¹¹⁰Sn in the d5/2–g7/2–s1/2–d3/2–h11/2 shell model with a surface delta force

¹¹⁰Sn is modelled as ten neutrons outside an inert ¹⁰⁰Sn core, in the finite basis of the orbits 1d5/2, 0g7/2, 2s1/2, 1d3/2 and 0h11/2 at ε = 0, 0.2, 2.4, 2.6 and 3 MeV. They interact only through the surface delta force −4πA δ(Ω₁₂), with all radial integrals set to 1 and A = 0.25 MeV. Bound the ground-state energy E, the lowest of 3,705,316 levels.

Bounds are rounded outwards (lower ones down, upper ones up). Gaps come from the printed numbers, and each set of other percentages is rounded to sum to 100%, counting any unlisted rest.

Some diagonal elements of the interaction V, in MeV:
d5/2–d5/2, J = 0, 2, 4: −0.75, −0.17, −0.07
d5/2–g7/2, J = 1…6: 0, −0.06, 0, −0.13, 0, −0.35
d5/2–s1/2, J = 2, 3: −0.30, 0
g7/2–g7/2, J = 0, 2, 4, 6: −1.00, −0.24, −0.12, −0.06
g7/2–s1/2, J = 3, 4: 0, −0.22
s1/2–s1/2, J = 0: −0.25
Between J = 0 pairs in d5/2, g7/2, s1/2, d3/2, h11/2, V ≈ [−0.75, −0.87, −0.43, −0.61, −1.06; −0.87, −1.00, −0.50, −0.71, −1.22; −0.43, −0.50, −0.25, −0.35, −0.61; −0.61, −0.71, −0.35, −0.50, −0.87; −1.06, −1.22, −0.61, −0.87, −1.50].

Average over all determinants of (d5/2)⁶ (g7/2)⁴. Pair counts times means of the unrounded V are 15·(−0.150) for d5/2–d5/2, 24·(−0.125) for d5/2–g7/2 and 6·(−0.143) for g7/2–g7/2. With Σε = 0.8, this centroid gives E ≤ −5.30.

H is the sum over 45 pairs of V + (ε₁ + ε₂)/9, whose lowest eigenvalues are at least −3.657 (J = 0⁺), −1.720 (J = 2⁺), −0.931 (J = 4⁺) and −0.435 (J = 6⁺). So E ≥ 45·(−3.657) ≥ −164.57. By Yang's bound one pair state holds at most 10·24/(2·32) = 15/4 pairs, so filling the multiplets gives E ≥ (15/4)·(−3.657) + (75/4)·(−1.720) + (45/2)·(−0.931) ≥ −66.92.

Minimizing ⟨H⟩ over two-body density matrices that obey necessary conditions gives a lower bound. Coupled to good angular momentum, the matrix has 160 entries. D, Q and G require ⟨O†O⟩ ≥ 0 for O = aa, a†a† and a†a, and T1 and T2 require ⟨O†O + OO†⟩ ≥ 0 for a†a†a† and a†a†a, in blocks labelled by the rank and parity of O. Where a row's optimum clearly violates a block not yet imposed, one is named.
conditions | blocks, largest size | E ≥ | gap | violated eigenvalue | time
D | 17, 9 | −164.55 | 3204% | G(1⁺): −3.0 | 40 ms
DQ | 34, 9 | −164.55 | 3204% | G(1⁺): −3.0 | 90 ms
DG | 37, 14 | −10.56 | 9.1% | Q(0⁺): −0.30 | 0.1 s
DQG | 54, 14 | −10.55 | 8.9% | T2(5/2⁺): −0.093 | 0.2 s
+T1 | 81, 37 | −10.55 | 8.9% | T2(5/2⁺): −0.057 | 1 s
+T2 | 112, 118 | −10.26 | 2.9% | – | 12 s
From above, Hartree–Fock (0.2 s) gives −6.05 and seniority 0 (71 states, 90 ms) gives −10.12. So −10.26 ≤ E ≤ −10.12 MeV, with the lower bound from the +T2 row, whose own certificate isn't printed. Gaps to that upper bound are shares of 4.82 MeV, the trial state's gain below the centroid, and include that state's own error.

In the trial state, the DQG certificate's squares make up its gap of 0.43 MeV (D 68%, G 29%, Q 3%). Of its 20 G blocks, these matter most. Listed, from unrounded values, are the lowest eigenvalue at the DQ optimum, the MeV lost if the block is dropped, its squares' value in the trial state, and the main transitions in its leading square.
block | eigenvalue | loss | value | transitions
(1⁺) | −2.97 | 6.6 | 0.003 | 64% h11/2→h11/2, 17% d5/2→d5/2, 5% g7/2→d5/2
(3⁺) | −2.97 | 2.8 | 0.01 | 33% h11/2→h11/2, 17% s1/2→g7/2, 12% d3/2→d3/2
(5⁺) | −2.97 | 0.50 | 0.002 | 71% h11/2→h11/2, 9% g7/2→d5/2, 7% d5/2→d5/2
(3⁻) | −2.51 | 0.21 | 0.05 | 66% h11/2→d5/2, 25% h11/2→g7/2, 6% d5/2→h11/2
(2⁻) | −2.48 | 0.14 | 0.02 | 91% h11/2→g7/2, 9% g7/2→h11/2
(2⁺) | −2.94 | 0.10 | 0.01 | 21% d3/2→d5/2, 17% g7/2→d5/2, 16% d3/2→g7/2
(4⁺) | −2.94 | 0.072 | 0.002 | 29% d3/2→d5/2, 28% g7/2→d5/2, 22% d5/2→g7/2
(4⁻) | −2.51 | 0.070 | 0.01 | 27% h11/2→d3/2, 26% h11/2→d5/2, 23% h11/2→g7/2

The orbits' occupations (uncertified), and the number of pairs in the fullest J = 0 state, with I the total spin:
optimum | d5/2 | g7/2 | s1/2 | d3/2 | h11/2 | pairs | ⟨I²⟩
DQ | 2.23 | 2.90 | 0.57 | 1.11 | 3.19 | 45.00 | −1471.3
DQG | 4.17 | 4.64 | 0.17 | 0.31 | 0.71 | 2.63 | 0.0
+T1 | 4.16 | 4.65 | 0.17 | 0.31 | 0.71 | 2.64 | 0.0
+T2 | 4.09 | 4.75 | 0.17 | 0.30 | 0.69 | 2.67 | 0.6
Hartree–Fock | 4.50 | 5.36 | 0.05 | 0.09 | 0 | 0.71 | 12.8
seniority 0 | 4.01 | 4.77 | 0.18 | 0.31 | 0.73 | 2.75 | 0

With ⟨H⟩ ≤ −10.12 added, the last rung proves that the lowest state has, on average, 3.41 to 4.72 nucleons in d5/2, 4.11 to 5.45 in g7/2, 0.03 to 0.40 in s1/2, 0.10 to 0.58 in d3/2 and 0.37 to 1.09 in h11/2. So d5/2 holds at least 1.28 fewer than the 6 of simple filling.